Proving Temple's hypothesis for ¹A₁, ³B₂ and ¹B₂ in He₂H₂⁴⁺ (square, R = 1.5 bohr)

Two electrons move in the continuum around fixed nuclei: He(1), He(2), H(1) and H(2) go round a square of side R, where R = 1.5. In atomic units Ĥ = h₁ + h₂ + 1/r₁₂, with h = −∇²/2 − 2/r_He(1) − 2/r_He(2) − 1/r_H(1) − 1/r_H(2). Energies omit the nuclear repulsion, 1/1.5 + 2·2/1.5 + 4/1.5 + 2·2/2.121 ≈ 7.886. The point group is C2v, with He(1) at (0, 0.75, 0.50), He(2) at (0, −0.75, 0.50), H(1) at (0, −0.75, −1.00) and H(2) at (0, 0.75, −1.00). In each of the sectors ¹A₁ (totally symmetric), ³B₂ (transforming like y) and ¹B₂, the levels are E₀ ≤ E₁ ≤ …, with each multiplet counted once. How much repulsion must a bound on E₁ keep for Temple's inequality to bound E₀?

Bounds are rounded outwards (lower ones and ρ down, upper ones up). Gaps and widths come from the printed numbers, and the gaps are rounded up.

For a normalized ψ of K symmetrized correlated Gaussians, λ = ⟨Ĥ⟩ is an upper bound and r = (Ĥ − λ)ψ is the residual. If λ < ρ ≤ E₁, then (Ĥ − E₀)(Ĥ − ρ) ≥ 0, which gives Temple's E₀ ≥ λ − ‖r‖²/(ρ − λ). Even with half its kinetic energy, h is certified to stay above −7.2. So with T the electrons' kinetic energy and any s > 0, Ĥ + c ≥ (T + s)/2 for c = 14.4 + s/2. Dividing the product by Ĥ + c discounts the residual's short wavelengths, and gives the weighted bound E₀ ≥ λ − μ(ρ + c)/(ρ − λ) for a certified μ ≥ 2⟨r|(T + s)⁻¹|r⟩. Both norms are rounded up far enough to cover the rounding of λ.

The states of h below −0.82 are counted by the eigenvalues above 1 of its Birman–Schwinger kernel. Expanding that in 2024 Sturmians, with a bound on the rest, shows that eigenvalue number 30 is at most 0.977, so there are only 29: 12×a₁ + 7×b₂ + 7×b₁ + 3×a₂. Gaussian orbitals |i⟩ approximate those, and 5×a₁ + 3×b₂ + a₂ + b₁ more, marked °, allow for correlation. Bounds on their residuals prove h ≥ Σ eᵢ|i⟩⟨i| − 0.82(1 − P), where P projects on all 39. These are the main ones used below, with their radius about the centre of charge, their mean inverse distance from each kind of centre (which shows where they sit) and their e:

orbital | √⟨r²⟩ | ⟨1/r_He(1)⟩ | ⟨1/r_H(1)⟩ | e
1a₁ | 1.04 | 1.35 | 0.64 | −4.855
1b₂ | 1.22 | 1.41 | 0.61 | −3.962
2a₁ | 1.43 | 0.71 | 1.03 | −3.250
2b₂ | 1.8 | 0.65 | 0.94 | −2.365
3a₁ | 2.2 | 0.62 | 0.48 | −2.145
3b₂ | 2.7 | 0.54 | 0.39 | −1.693
6a₁ | 2.9 | 0.41 | 0.48 | −1.567
5b₂ | 3.5 | 0.37 | 0.42 | −1.204
9b₂° | 2.6 | 0.86 | 0.72 | −0.614

Without repulsion a configuration has its bare energy, the sum of its e. A state with an electron outside P is only known to lie above −4.855 − 0.82 = −5.675, a ceiling on every bound from these orbitals. Bazley's projection restores part of the repulsion: by Cauchy–Schwarz, 1/r₁₂ is at least the operator that is (Q r₁₂ Q)⁻¹ on a set Q of configurations and 0 elsewhere, so that replacement lowers every level. A bound is set either by an eigenvalue of the matrix inside Q or by something left outside. Q starts from the lowest two configurations. Each later step adds the lowest one outside if that holds the bound down, and otherwise the one that gains most at that step. The first few give a certificate: with their bare energies D on a diagonal and a rounded matrix M ≥ Q r₁₂ Q, completing squares in D + M⁻¹ − x leaves as many negative ones as there are eigenvalues below x. That is done with the exact M⁻¹ and shown rounded, without terms under 0.0005, and rounding M and x can leave it a little below the table's row for the same configurations. The conclusions use each table's last row, and not these short certificates. Each table also shows how far below λ the two bounds on E₀ fall with that ρ, rounded up.

¹A₁ has 17·18/2 (a₁⊗a₁) + 10·11/2 (b₂⊗b₂) + 8·9/2 (b₁⊗b₁) + 4·5/2 (a₂⊗a₂) = 254 configurations. With K = 256 (100 s), λ = −8.7676056, ‖r‖² = 0.0886, s = 2, c = 15.4 and μ = 4.92×10⁻⁶.

added to Q | its bare energy | ρ set by | ρ | ρ − λ | Temple gap | weighted gap
nothing |  | 1a₁ 2a₁ | −8.105 | 0.6626056 | 0.134 | 0.0000542
(1a₁)² | −4.855 − 4.855 = −9.710 | 1a₁ 2a₁ | −8.105 | 0.6626056 | 0.134 | 0.0000542
1a₁ 2a₁ | −4.855 − 3.250 = −8.105 | (1b₂)² | −7.924 | 0.8436056 | 0.106 | 0.0000437
(1b₂)² | −3.962 − 3.962 = −7.924 | Q's matrix | −7.483 | 1.2846056 | 0.0690 | 0.0000304
1a₁ 6a₁ | −4.855 − 1.567 = −6.422 | Q's matrix | −7.472 | 1.2956056 | 0.0684 | 0.0000302
1b₂ 2b₂ | −3.962 − 2.365 = −6.327 | Q's matrix | −7.463 | 1.3046056 | 0.0680 | 0.0000300
(2a₁)² | −3.250 − 3.250 = −6.500 | Q's matrix | −7.457 | 1.3106056 | 0.0677 | 0.0000299
all 254 |  | Q's matrix | −7.410 | 1.3576056 | 0.0653 | 0.0000290

Dropping the repulsion already gives ρ > λ. For the first three, with x = −7.484:

rows of M | rows of M⁻¹, to four decimals | diagonal of D + M⁻¹ − x
1.260  −0.144  −0.344 | 0.8585  0.0821  0.2030 | −1.3675
−0.144  1.621  −0.047 | 0.0821  0.6253  0.0391 | 0.0043
−0.344  −0.047  1.474 | 0.2030  0.0391  0.7270 | 0.2870

The quadratic form is about −1.368(v₁ − 0.060v₂ − 0.148v₃)² + 0.317(v₃ + 0.162v₂)² + 0.0010v₂². Outside Q nothing is below 1a₁ 3a₁ at −7.000, so E₁ ≥ −7.484, against the table's −7.483.

³B₂ has 17·10 (a₁⊗b₂) + 8·4 (b₁⊗a₂) = 202 configurations. With K = 256 (100 s), λ = −8.1777910, ‖r‖² = 0.0844, s = 2, c = 15.4 and μ = 3.34×10⁻⁶.

added to Q | its bare energy | ρ set by | ρ | ρ − λ | Temple gap | weighted gap
nothing |  | 1a₁ 2b₂ | −7.220 | 0.9577910 | 0.0882 | 0.0000286
1a₁ 1b₂ | −4.855 − 3.962 = −8.817 | 1a₁ 2b₂ | −7.220 | 0.9577910 | 0.0882 | 0.0000286
1a₁ 2b₂ | −4.855 − 2.365 = −7.220 | 1b₂ 2a₁ | −7.212 | 0.9657910 | 0.0874 | 0.0000284
1b₂ 2a₁ | −3.962 − 3.250 = −7.212 | Q's matrix | −6.745 | 1.4327910 | 0.0590 | 0.0000202
1a₁ 5b₂ | −4.855 − 1.204 = −6.059 | Q's matrix | −6.739 | 1.4387910 | 0.0587 | 0.0000202
1a₁ 9b₂° | −4.855 − 0.614 = −5.469 | Q's matrix | −6.733 | 1.4447910 | 0.0585 | 0.0000201
1b₂ 6a₁ | −3.962 − 1.567 = −5.529 | Q's matrix | −6.731 | 1.4467910 | 0.0584 | 0.0000201
all 202 |  | Q's matrix | −6.707 | 1.4707910 | 0.0574 | 0.0000198

Dropping the repulsion already gives ρ > λ. For the first three, with x = −6.746:

rows of M | rows of M⁻¹, to four decimals | diagonal of D + M⁻¹ − x
1.725  −0.129  0.074 | 0.5832  0.0355  −0.0200 | −1.4878
−0.129  2.037  −0.151 | 0.0355  0.4960  0.0383 | 0.0220
0.074  −0.151  1.889 | −0.0200  0.0383  0.5332 | 0.0672

The quadratic form is about −1.488(v₁ − 0.024v₂ + 0.013v₃)² + 0.0675(v₃ + 0.560v₂)² + 0.0017v₂². Outside Q nothing is below 1a₁ 3b₂ at −6.548, so E₁ ≥ −6.746, against the table's −6.745.

¹B₂ has 17·10 (a₁⊗b₂) + 8·4 (b₁⊗a₂) = 202 configurations. With K = 256 (110 s), λ = −7.6437453, ‖r‖² = 0.0812, s = 2, c = 15.4 and μ = 8.12×10⁻⁶.

added to Q | its bare energy | ρ set by | ρ | ρ − λ | Temple gap | weighted gap
nothing |  | 1a₁ 2b₂ | −7.220 | 0.4237453 | 0.192 | 0.0001568
1a₁ 1b₂ | −4.855 − 3.962 = −8.817 | 1a₁ 2b₂ | −7.220 | 0.4237453 | 0.192 | 0.0001568
1a₁ 2b₂ | −4.855 − 2.365 = −7.220 | 1b₂ 2a₁ | −7.212 | 0.4317453 | 0.189 | 0.0001540
1b₂ 2a₁ | −3.962 − 3.250 = −7.212 | Q's matrix | −6.784 | 0.8597453 | 0.0945 | 0.0000814
2b₂ 3a₁ | −2.365 − 2.145 = −4.510 | Q's matrix | −6.780 | 0.8637453 | 0.0941 | 0.0000811
1a₁ 5b₂ | −4.855 − 1.204 = −6.059 | Q's matrix | −6.776 | 0.8677453 | 0.0936 | 0.0000807
1a₁ 9b₂° | −4.855 − 0.614 = −5.469 | Q's matrix | −6.773 | 0.8707453 | 0.0933 | 0.0000805
all 202 |  | Q's matrix | −6.756 | 0.8877453 | 0.0915 | 0.0000791

Dropping the repulsion already gives ρ > λ. For the first three, with x = −6.784:

rows of M | rows of M⁻¹, to four decimals | diagonal of D + M⁻¹ − x
1.036  −0.156  −0.140 | 0.9923  0.0951  0.0945 | −1.0407
−0.156  2.002  −0.376 | 0.0951  0.5284  0.1147 | 0.0924
−0.140  −0.376  1.849 | 0.0945  0.1147  0.5713 | 0.1433

The quadratic form is about −1.041(v₁ − 0.091v₂ − 0.091v₃)² + 0.152(v₃ + 0.812v₂)² + 0.0010v₂². Outside Q nothing is below 1a₁ 3b₂ at −6.548, so E₁ ≥ −6.784.

Below, E₀ is enclosed by λ and the smallest gap. Separate Ritz calculations bound E₁ from above. The width of E₀'s enclosure is given relative to the ionization energy (the ion's ground energy, from a separate trial function, less this level's upper bound: −4.853 + 8.767 = 3.914 for ¹A₁, −4.853 + 8.177 = 3.324 for ³B₂, −4.853 + 7.643 = 2.790 for ¹B₂).

sector | leading configurations of E₀ → E₁ (uncertified) | E₀ | width | E₁ | E₁ − E₀
¹A₁ | (1a₁)² (95%) → 1a₁ 2a₁ (91%) | [−8.7676346, −8.7676056] | 0.00074% | [−7.41, −7.384] | [1.357, 1.384]
³B₂ | 1a₁ 1b₂ (over 99%) → 1a₁ 2b₂ (71%) | [−8.1778108, −8.1777910] | 0.00060% | [−6.707, −6.694] | [1.470, 1.484]
¹B₂ | 1a₁ 1b₂ (94%) → 1a₁ 2b₂ (56%) | [−7.6438244, −7.6437453] | 0.0028% | [−6.756, −6.747] | [0.887, 0.897]

The second Ritz value of ψ's Gaussians, −6.691 in ³B₂ and −6.730 in ¹B₂, is above E₁ and would be a false ρ. The lowest triplet is ³B₂, as the same methods give ³A₁ ≥ −7.528, ³B₁ ≥ −6.858 and ³A₂ ≥ −6.164.